How much charge puts FHe¹⁰⁺'s 3dδ level at −7.03125?

An electron in ℝ³ has H = −½Δ − λ(9/r_A + 2/r_B) in atomic units, with A and B fixed 0.8 apart. 3dδ is the lowest level with axial angular momentum 2. We enclose the coupling λ at which its energy is −7.03125.

Bounds are rounded outwards (lower ones down, upper ones up), and the denominator ⟨P·WP⟩ is rounded down. Gaps come from the printed bounds.

Put ξ = (r_A+r_B)/0.8, η = (r_B−r_A)/0.8 and ψ = (x+iy)²e^(−1.5ξ)P(ξ,η), with AB along z. Times 2r_Ar_B, the equation becomes LP = λWP, with W = 8.8ξ + 5.6η ≥ 3.2 and
LP = −(ξ²−1)(P_ξξ − 3P_ξ) − 6ξ(P_ξ − 1.5P) − (1−η²)(P_ηη − 2.25P) + 6ηP_η.
L is symmetric for the weight [(ξ²−1)(1−η²)]²e^(−3ξ), under which ξ and η are independent, with ⟨ξ⟩ = 47/21, ⟨ξ²⟩ = 115/21, ⟨η²⟩ = 1/7, ⟨η⁴⟩ = 1/21, ⟨η⁶⟩ = 5/231 and ⟨η⁸⟩ = 5/429.

λ is the lowest eigenvalue of this problem, and Temple's bound needs a floor ρ under the second. The values of 1/λ are the eigenvalues of the attraction relative to −½Δ + 7.03125. For one charge Z they are (4/15)Z times 1/3 (once), 1/4, 1/5, …, from hydrogen's levels at m = 2. By Weyl's inequality, the sum's second is at most A's second plus B's first. So 1/λ₂ ≤ (12/5)(1/4) + (8/15)(1/3), and ρ = 9/7 will do. Adding the two top ones already gives λ ≥ 45/44.

L acts as
L(1) = 2.25 + 9ξ − 2.25η²,
L(η) = 8.25η + 9ξη − 2.25η³,
L(η²) = −2 + 16.25η² + 9ξη² − 2.25η⁴,
so P = 2 + 2η + η² has LP = 2.5 + 18ξ + 16.5η + 18ξη + 11.75η² + 9ξη² − 4.5η³ − 2.25η⁴ and WP = 17.6ξ + 11.2η + 17.6ξη + 11.2η² + 8.8ξη² + 5.6η³.
Then ⟨P·LP⟩/⟨P·WP⟩ ≈ 117.848/109.694, the mean, is between 1.0743 and 1.0744, so λ ≤ 1.0744. The residual f = LP − 1.07WP is
2.5 − 0.832ξ + 4.516η − 0.832ξη − 0.234η² − 0.416ξη² − 10.492η³ − 2.25η⁴.
Averaged over η, f² is about 6.415 − 4.416ξ + 0.8982ξ², and its exact coefficients give ⟨f²⟩ ≤ 1.46. The variance is at most ⟨f²/W⟩/⟨P·WP⟩, and W ≥ 3.2 puts that under 1.46/(3.2×109.694) ≤ 0.00416. Temple's bound, mean − variance/(ρ − mean), is λ ≥ 1.0743 − 0.00416/(9/7 − 1.0744) ≥ 1.054.

Goerisch's device recovers what W ≥ 3.2 wastes: for any polynomial w, ⟨f²/W⟩ ≤ 2⟨fw⟩ − ⟨Ww²⟩ + ⟨(f−Ww)²⟩/3.2. From 0.457 at w = 0, the best w of degrees (0,1) in ξ and η gives 0.407 (λ ≥ 1.0567), (1,2) gives 0.237 (λ ≥ 1.0640), (1,4) gives 0.0970 (λ ≥ 1.0701), (2,6) gives 0.0811 (λ ≥ 1.0708) and (4,8) gives 0.0776 (λ ≥ 1.0709).

At w = 0, dropping any term but the 2 from 2 + 2η + η² leaves [0.40, 1.13] without 2η and [0.95, 1.08] without η².

Lehmann's method maximizes Temple's bound over all P of given degrees in ξ and η, still with ρ = 9/7. The small w has the same degrees as P, and the large w, which the gap refers to, one more in ξ and two more in η. Each row raises whichever degree turns out to help more.
degrees | λ ≥ (small w) | λ ≥ (large w) | λ ≤ | gap/λ | time
(0,0) | 0.552 | 1.003 | 1.121 | 11% | 2 ms
(0,1) | 1.009 | 1.060 | 1.080 | 1.9% | 3 ms
(0,2) | 1.0604 | 1.0703 | 1.0739 | 0.34% | 4 ms
(0,3) | 1.0671 | 1.0718 | 1.0736 | 0.17% | 6 ms
(1,3) | 1.07227 | 1.07284 | 1.07308 | 0.022% | 20 ms
(2,3) | 1.07263 | 1.07294 | 1.07306 | 0.011% | 40 ms
(2,4) | 1.072978 | 1.073026 | 1.073049 | 0.0021% | 60 ms
(3,4) | 1.0730241 | 1.0730404 | 1.0730469 | 0.00061% | 0.1 s
(3,5) | 1.0730372 | 1.0730433 | 1.0730466 | 0.00031% | 0.2 s

By scaling, charges 9 and 2 at the distance 0.8λ have the energy (−7.03125)/λ². By the virial theorem, distance times energy falls as they part, so FHe¹⁰⁺ at 0.8 has 3dδ above (−7.03125)/1.073043 ≥ −6.553.